Bounds from concavity in the two-orbital Hubbard model on the rectangular lattice at n = 5/3

Spin-½ electrons move on an infinite two-dimensional lattice. Each site i also has a second orbital, labelled i′. The bond vectors, in the lattice basis, are of two types:
  α (chains): (1,0), with t = 1, t′ = 0.5
  β (between chains): (0,1), with t = 0.3, t′ = 0.15
Each site has four bonds.

  H = Σ_bonds [−t T_ij − t′ T_i′j′] + Σ_sites [U d_i + U₂ d_i′ + ε′ n_i′ + U′ n_i n_i′],

with T_ij = Σ_σ (c†_iσ c_jσ + h.c.), n_i = n_i↑ + n_i↓ and d_i = n_i↑ n_i↓. Here U = 8, U₂ = 8, ε′ = 2 and U′ = 8. There are n = 5/3 electrons per site, and e is the ground-state energy per site. What do energy bounds at other values of U prove about w = ⟨∂H/∂U⟩ per site, in any ground state at U = 8?

Bounds on e and w are rounded outwards (lower ones down, upper ones up), and a tiny safety margin can shift even round values. Gaps come from the printed numbers.

Here w = ⟨d_i⟩, averaged over equivalent terms. The ground state at U = 8 is a trial state at any other U, so e(U) ≤ e(8) + (U − 8)w. A lower bound at a larger U therefore limits w from below, and one at a smaller U from above.

Lower bounds come from Anderson's argument. In a symmetry-averaged state equivalent terms have equal means, so one cell of H − μ Σ (n_i + n_i′) has the same mean as any cluster operator h with the same total coefficient for each type of term. That mean is at least the lowest level of h over all particle numbers, or the sum of these if several clusters share h. The coefficients are optimized on the sites 00 10 (I) and 00 01 (II), and then on 01 10 11 21, there with T_ij and S_i·S_j allowed on further pairs (S_i the spin at i), in 14 s a point. Sites are named by position, so 10 is the site at (1,0). Upper bounds are from mean-field states or strips in matrix-product states of bond dimension up to 64. The gap between the two is given relative to the energy that the upper bound gains over uncorrelated sites, filled at random so as to minimize just the on-site terms.

At U = 8, with sites numbered from 1 as listed, the coefficients on two sites, at μ = 11.03, round to
  h on I = −T_12 − 0.5 T_1′2′ + 6.15(d_1 + d_2)/2 + 5.96(d_1′ + d_2′)/2 + 6.15(n_1 n_1′ + n_2 n_2′)/2 − 6.89(n_1′ + n_2′)/2 − 8.45(n_1 + n_2)/2.
  h on II = −0.3 T_12 − 0.15 T_1′2′ + 1.85(d_1 + d_2)/2 + 2.04(d_1′ + d_2′)/2 + 1.85(n_1 n_1′ + n_2 n_2′)/2 − 2.14(n_1′ + n_2′)/2 − 2.58(n_1 + n_2)/2.
With 0, 1, 2, … electrons the lowest levels are about 0.00, −5.23, −9.44, −10.753, −10.757, −8.81, −5.64, −0.16, 6.03 on I; 0.00, −1.59, −2.88, −3.305, −3.310, −2.74, −1.83, −0.10, 1.85 on II. The proved minima give e ≥ −10.7566 − 3.3101 + 11.03 × 5/3 ≥ 4.316. A separate certificate, not shown, has less rounded coefficients, and its own minima over all particle numbers give 4.324.

At U = 16, the coefficients on two sites, at μ = 10.72, round to
  h on I = −T_12 − 0.5 T_1′2′ + 12.31(d_1 + d_2)/2 + 6.15(d_1′ + d_2′)/2 + 6.15(n_1 n_1′ + n_2 n_2′)/2 − 6.71(n_1′ + n_2′)/2 − 7.35(n_1 + n_2)/2.
  h on II = −0.3 T_12 − 0.15 T_1′2′ + 3.69(d_1 + d_2)/2 + 1.85(d_1′ + d_2′)/2 + 1.85(n_1 n_1′ + n_2 n_2′)/2 − 2.01(n_1′ + n_2′)/2 − 3.37(n_1 + n_2)/2.
The levels are about 0.00, −4.68, −7.94, −8.837, −8.840, −6.32, −2.91, 5.31, 14.94 on I; 0.00, −1.99, −3.55, −3.812, −3.809, −3.05, −2.02, −0.13, 2.18 on II. The proved minima give e ≥ −8.8397 − 3.8125 + 10.72 × 5/3 ≥ 5.214. A separate certificate with less rounded coefficients gives 5.217.

The table's other lower bounds, including all those on 4 sites, come from separate certificates that are not shown. Unless stated otherwise, what follows uses the better lower bound in each row.
U | lower bound, 2 sites | lower bound, 4 sites | upper bound | uncorrelated sites | gap
0 | −0.867 | −0.867 | – | – | –
2 | 0.466 | 0.499 | – | – | –
4 | 1.799 | 1.852 | 2.060 | 2.667 | 34%
6 | 3.133 | 3.197 | – | – | –
8 | 4.324 | 4.539 | 4.742 | 5.333 | 34%
12 | 4.905 | 5.744 | – | – | –
16 | 5.217 | 5.889 | 6.243 | 6.667 | 83%
24 | 5.525 | 5.998 | – | – | –
32 | 5.674 | 6.049 | – | – | –

The chords from U = 8 are:
  to 0: w ≤ (4.742 + 0.867)/8 ≤ 0.702
  to 2: w ≤ (4.742 − 0.499)/6 ≤ 0.708
  to 4: w ≤ (4.742 − 1.852)/4 ≤ 0.723
  to 6: w ≤ (4.742 − 3.197)/2 ≤ 0.773
  to 12: w ≥ (5.744 − 4.742)/4 ≥ 0.250
  to 16: w ≥ (5.889 − 4.742)/8 ≥ 0.143
  to 24: w ≥ (5.998 − 4.742)/16 ≥ 0.078
  to 32: w ≥ (6.049 − 4.742)/24 ≥ 0.054
So 0.250 ≤ w ≤ 0.702, from U = 12 and 0. The trial state has 0.669 (uncertified). With two sites the range is 0.059 to 0.702. The short chord to 6 is not the best, and over so small a step the gap 0.203 amounts to 0.10 in w.

At U = 4 the best chords go to 8 and 0: w ≥ (4.539 − 2.060)/4 ≥ 0.619 and w ≤ (2.060 + 0.867)/4 ≤ 0.732, against 0.673 in the trial state.
At U = 16 the best chords go to 32 and 12: w ≥ (6.049 − 6.243)/16 ≥ −0.013 and w ≤ (6.243 − 5.744)/4 ≤ 0.125, against 0.011 in the trial state.
Thus w falls by at least 0.494 from U = 4 to 16. Concavity also fills in the table: e(10) is at least the average of 4.539 and 5.744, so at least 5.141, and at most 4.742 + 2 × (0.702) ≤ 6.146.